Sums of squares for the gap of a qutrit chain with a matrix-product ground state

On an infinite chain with the states |0⟩, |1⟩, |2⟩, Ω has amplitudes ⋯A(s₁)A(s₂)⋯, where
A(0) = [[0,0,0], [0,3,0], [0,0,0]]
A(1) = [[0,0,0], [2,0,0], [0,2,0]]
A(2) = [[0,3,0], [0,0,2], [0,0,0]]
In H = Σhᵢ, each h projects 3 adjacent sites on the kernel of their density matrix in Ω. Bound the bulk gap Δ.

All bounds are rounded outwards (lower ones down, upper ones up). The percentage width comes from the printed bounds, as does the percentage after “at least”, which is rounded down.

The entries of A(s₁)A(s₂)A(s₃) give the 3-site states that occur in Ω:
(1,1): 18|201⟩
(1,2): 27|200⟩ + 18|212⟩ + 12|221⟩
(1,3): 18|202⟩
(2,1): 18|001⟩ + 12|121⟩ + 8|211⟩
(2,2): 27|000⟩ + 18|012⟩ + 12|021⟩ + 18|120⟩ + 12|210⟩
(2,3): 18|002⟩ + 12|122⟩ + 8|212⟩
(3,1): 12|101⟩
(3,2): 18|100⟩ + 12|112⟩ + 8|121⟩
(3,3): 12|102⟩
They span 9 of 27 dimensions. Products of length 2 span all 3×3 matrices and 3 sites have exactly 9 zero-energy states. So on any longer stretch those differ only by their end indices, and Ω is the infinite chain's only one. The range of h, split into the parts P that it does not mix, is the orthogonal complement, spanned by these vectors:
P₁: |010⟩; |011⟩; |020⟩; |022⟩; |110⟩; |111⟩; |220⟩; |222⟩
P₂: |012⟩ − |120⟩; |021⟩ − |210⟩; |012⟩ − 2|021⟩ + |120⟩ − |210⟩; 2|000⟩ − 2|012⟩ − |120⟩
P₃: 2|100⟩ − 3|112⟩; 2|001⟩ + 2|112⟩ − 3|121⟩; 2|001⟩ − 2|112⟩ + 3|121⟩ − 9|211⟩
P₄: 2|002⟩ − 3|122⟩; 2|122⟩ + 2|200⟩ − 3|212⟩; 2|122⟩ − 2|200⟩ − 3|212⟩ + 9|221⟩

The transfer map E(X) = ΣA(s)XA(s)ᵀ is [[0,9,0], [4,9,4], [0,4,0]] on X₁₁,X₂₂,X₃₃, [[0,6], [4,0]] on X₁₂,X₂₃ (likewise transposed) and 0 on X₁₃ (likewise transposed). From (x + 4)x³(x − 13)(x² − 24)² = 0 its top eigenvalue is λ = 13, with left eigenvector L = diag(4, 13, 4) and right R = diag(9, 13, 4). The next in modulus is 4.90, so the correlation length is 1.02.

One site has density matrix [[9,0,0], [0,4,0], [0,0,4]]/17. A single mode Σₓe^(ikx)(Oₓ − ⟨O⟩)Ω is orthogonal to Ω, so Δ is at most its energy f/S, where f and S are the Fourier sums over all x of ⟨O₀†HOₓ⟩ and of the connected Cₓ = ⟨O₀†Oₓ⟩. Cₓ and S come from unrounded values. Leaving out each O that repeats a bound:
O | ⟨O⟩ | C₀, C₁, C₂ | f | k | S | Δ ≤
|0⟩⟨0| | 9/17 | 72/289, 324/3757, −0.0265 | 0.544 + 0.452 cos k − (288/3145) cos 2k | 2π/3 | 468/2261 | 1.76
|0⟩⟨1| | 0 | 4/17, 0, 216/2873 | 0.379 + 0.105 cos 2k | 0 | 0.411 | 1.18
|1⟩⟨0| | 0 | 9/17, 0, 216/2873 | 0.508 | 0 | 0.705 | 0.721
|1⟩⟨1| | 4/17 | 52/289, −0.0399, −0.00313 | 0.358 − 0.112 cos k − 0.0195 cos 2k | π | 0.251 | 1.80
|1⟩⟨2| | 0 | 4/17, 24/221, 0 | 0.458 + 0.423 cos k | 0 | 100/221 | 1.95
Optimizing a plane wave of one tensor B that replaces the A's on 1, 2, 3, 4 sites (18, 54, 162, 486 parameters, 2 s) gives Δ ≤ 0.7209, 0.7209, 0.7206, 0.7206 at k = 0.

A short certificate, checked exactly, is M = 0.5{h₁,h₂} + 0.5{h₂,h₃} + {h₁,h₃} + ΣᵢΣ_P aᵢ(P) Pᵢ ≥ 0, where h = ΣP:
P | a₁, a₂, a₃ | 1 − Σa
P₁ | 0.15, 0.03, 0.17 | 0.65
P₂ | 0.1, 0.1, 0.15 | 0.65
P₃ | 0.3, −0.3, 0.35 | 0.65
P₄ | 0.4, −0.3, 0.25 | 0.65
The anticommutators have total weight 1 at each distance up to 2, as in H², and farther terms commute and have products ≥ 0. So the translates of M add up to at most H² − 0.65H, and Δ ≥ 0.65.

Lower bounds. Let εₘ be the least nonzero level of m consecutive terms with open ends. Terms more than 2 apart commute, so their products are ≥ 0, and ‖h‖ ≤ 1. Squaring the block and adding its translates, as Knabe did, then gives Δ ≥ (mεₘ − 2²)/(m − 2), which no length below makes positive. More flexibly, a semidefinite program makes Σᵢⱼhᵢhⱼ/(m − |i − j|) − γΣhᵢ/m + Y⊗1 − 1⊗Y ≥ 0 on the block, where Y acts on the excited states of m − 1 terms, within each class of strings that they connect. Over all translates Y cancels and only distant products are missing, so H² ≥ γH and Δ ≥ γ.
m | largest matrix | εₘ ≥ | unknowns in Y | γ | seconds
3 | 29 | 0.8178 | 228 | 0.708 | 0.3
4 | 87 | 0.8373 | 1714 | 0.7177 | 3
5 | 181 | 0.7721 | – | not run | 0.1

What mattered at m = 4. Each version of that inequality is limited by a worst block state (uncertified), whose products at distance 0, 1, … add up to about the best γ, in units of its energy.
version | % of its energy in the leading parts of h | products by distance | γ
Y = 0 | P₁: 63, P₂: 23, P₃: 7, P₄: 7 | 1.000, −0.003, −0.321, 0.0004 | 0.676
no products beyond distance 2 | P₁: 72, P₂: 20, P₃: 4, P₄: 4 | 1.000, −0.003, −0.284 | 0.7124
full | P₁: 74, P₂: 20, P₃: 3, P₄: 3 | 1.000, −0.001, −0.282, 0.001 | 0.7177
The best trial state puts 74, 20, 3, 3% of its energy in P₁, P₂, P₃, P₄ (averaged over 2 degenerate ones).

So 0.7177 ≤ Δ ≤ 0.7206, a width of 0.40% of the upper bound. The level ε₅ exceeds Δ by at least 7.1%. A ring of 9 sites has gap 0.720 (uncertified).